Exactly solvable pieces for the SU(4) Heisenberg model on a modulated body-centred cubic lattice, J = (1, 1/4)

SU(4) spins, each with four colours, sit on an infinite body-centred cubic lattice with a periodic pattern of couplings. Its 3D cell has four sites (A1 to A4), and A2(0,−1,0) is A2 shifted by (0,−1,0) cells. Each cell's 16 bonds form two symmetry classes:
class 1, J₁ = 1: A1–A2, A1–A2(0,−1,0), A1–A4, A1–A4(−1,0,0), A2–A3, A2–A3(−1,0,0), A3–A4(0,0,1), A3–A4(0,1,1) (making a connected net)
class 2, J₂ = 1/4: A1–A2(−1,0,0), A1–A2(−1,−1,0), A1–A4(0,−1,0), A1–A4(−1,−1,0), A2–A3(0,−1,0), A2–A3(−1,−1,0), A3–A4(1,0,1), A3–A4(1,1,1) (making a connected net)
H = Σ J Pᵢⱼ counts each bond once, and Pᵢⱼ swaps two sites' colours. Bound the ground-state energy per site, e.

Decimal bounds are rounded outwards (lower ones down, upper ones up). Gaps and percentages come from the printed numbers.

Let pₖ be the mean of ⟨P⟩ over class k. The classes have 2 and 2 bonds per site, so e = 2p₁ + (1/2)p₂. An operator inequality on a small piece, averaged over its symmetry copies, constrains p₁ and p₂ in any state. Minimizing e under such constraints gives a lower bound. A piece's sites are numbered as listed. The sum C of all swaps within a set equals Σ (column − row) over the boxes of its Young diagram, which has at most four rows, and subsets' diagrams combine by the Littlewood–Richardson rule. Diagrams are given by row lengths, in the order of the C terms.

Single bonds allow −1 ≤ p₁, p₂ ≤ 1, so e ≥ −5/2, with the optimum p = (−1, −1).

Stars.
(a) On the four-arm star {A1, A2, A4, A2(0,−1,0), A4(−1,0,0)}, P₁₂+P₁₃+P₁₄+P₁₅ = C(1…5) − C(2…5) has minimum −3, at [2,1³] [2,1,1] (C = −5, −2), and next −2, for example at [2,2,1] [2,2] (C = −2, 0). Its four bonds of class 1 give 4p₁ ≥ −3, which the last optimum's −4 violates.
(b) On the eight-arm star {A1, A2, A4, A2(−1,0,0), A2(0,−1,0), A4(−1,0,0), A4(0,−1,0), A2(−1,−1,0), A4(−1,−1,0)}, P₁₂+P₁₃+P₁₄+P₁₅+P₁₆+P₁₇+P₁₈+P₁₉ = C(1…9) − C(2…9) has minimum −3, at [3,3,2,1] [3,3,2] (C = −3, 0), [4,2,2,1] [4,2,2] (C = −1, 2), [4,3,1,1] [4,3,1] (C = 1, 4) and others, and next −2. Its bonds 1–2, 1–3, 1–5, 1–6 (class 1) and 1–4, 1–7, 1–8, 1–9 (class 2) give 4p₁ + 4p₂ ≥ −3, which the last optimum's −8 violates.
By (a) and (b), e = (3/8)(4p₁) + (1/8)(4p₁ + 4p₂) ≥ −9/8 − 3/8 = −3/2, now at p = (−3/4, 0).

Complete multipartite pieces.
(c) On the complete bipartite graph of 2 + 3 sites {A1, A1(1,0,0), A2, A4, A2(0,−1,0)}, P₁₃+P₁₄+P₁₅+P₂₃+P₂₄+P₂₅ = C(1…5) − C(3…5) − C(1,2) has minimum −4, at [2,1³] [2,1] [1,1] (C = −5, 0, −1), and next −3, for example at [2,1³] [1³] [2] (C = −5, −3, 1). Its bonds 1–3, 1–4, 1–5, 2–4 (class 1) and 2–3, 2–5 (class 2) give 4p₁ + 2p₂ ≥ −4, which the last optimum's −3 satisfies.
They gain nothing, as p = (−3/4, 0) still satisfies all 5 inequalities kept for these pieces. The others aren't listed here.

Trial states give upper bounds.
A group of n sites, antisymmetrized in n colours, has P = −1 inside. Between groups of n and m sites with s colours in common, ⟨P⟩ = s/(nm).
Colour {A1, A2(0,−1,0)} with 1,2, {A2, A1(0,1,0)} with 3,4, {A3, A4(0,1,1)} with 1,2 and {A4, A3(0,−1,−1)} with 3,4, and repeat by (1,0,0), (0,2,0) and (0,0,1). Then p₁ = (4 × (−1) + 12 × 0)/16 = −1/4 and p₂ = (4 × 0 + 12 × 1/2)/16 = 3/8, so e ≤ −5/16 = −0.3125.
Colour {A1, A2, A4, A1(0,1,0)} with 1,2,3,4 and {A3, A2(1,0,0), A3(0,−1,0), A4(0,0,1)} with 1,2,3,4, and repeat by (1,1,0), (1,0,−1) and (1,−1,0). Then p₁ = (6 × (−1) + 10 × 1/4)/16 = −7/32 and p₂ = (2 × (−1) + 14 × 1/4)/16 = 3/32, so e ≤ −25/64 < −0.3906.
Random colours have e = 5/8, and the second state gains 65/64 on that.

Each row keeps the pieces above it, except in the last column. Gaps run from the exact fractions above to the −25/64 of the second state, relative to that gain.
pieces added | inequalities kept for these pieces (the strongest for each left side) | e ≥ | gap | e ≥ from these and single bonds
single bonds | 4 | −2.5000 | 208% | −2.5000
stars | 7 | −1.5000 | 109% | −1.5000
complete multipartite pieces | 5 | −1.5000 | 109% | −2.0000
The last column also rests on:
  for complete multipartite pieces, e = p₁ + (1/4)(4p₁ + 2p₂) ≥ −1 − 1 = −2
Of the inequalities kept in all rows together, nine aren't printed above, as no bound in the table needs them.

So −1.5000 ≤ e ≤ −0.3906. The second state leaves slack 17/8 in (a) and 5/2 in (b). Multiplied by 3/8 and 1/8, that is 72% and 28% of the gap of 71/64. With e ≤ −25/64, the inequalities above force −0.750 ≤ p₁ ≤ −0.010; p₂ ≥ −0.740. Separable pairs have p₁ ≥ 0, so there are entangled bonds in class 1.

Varying J₂ alone also uses:
  4p₂ ≥ −3, from equal weights on the four-arm star {A1, A2(−1,0,0), A4(0,−1,0), A2(−1,−1,0), A4(−1,−1,0)}
The bound is then a broken line:
J₂ | optimal p | e ≥
0 to 1 | (−3/4, 0) | −3/2
1 to 2 | (0, −3/4) | −(3/2)J₂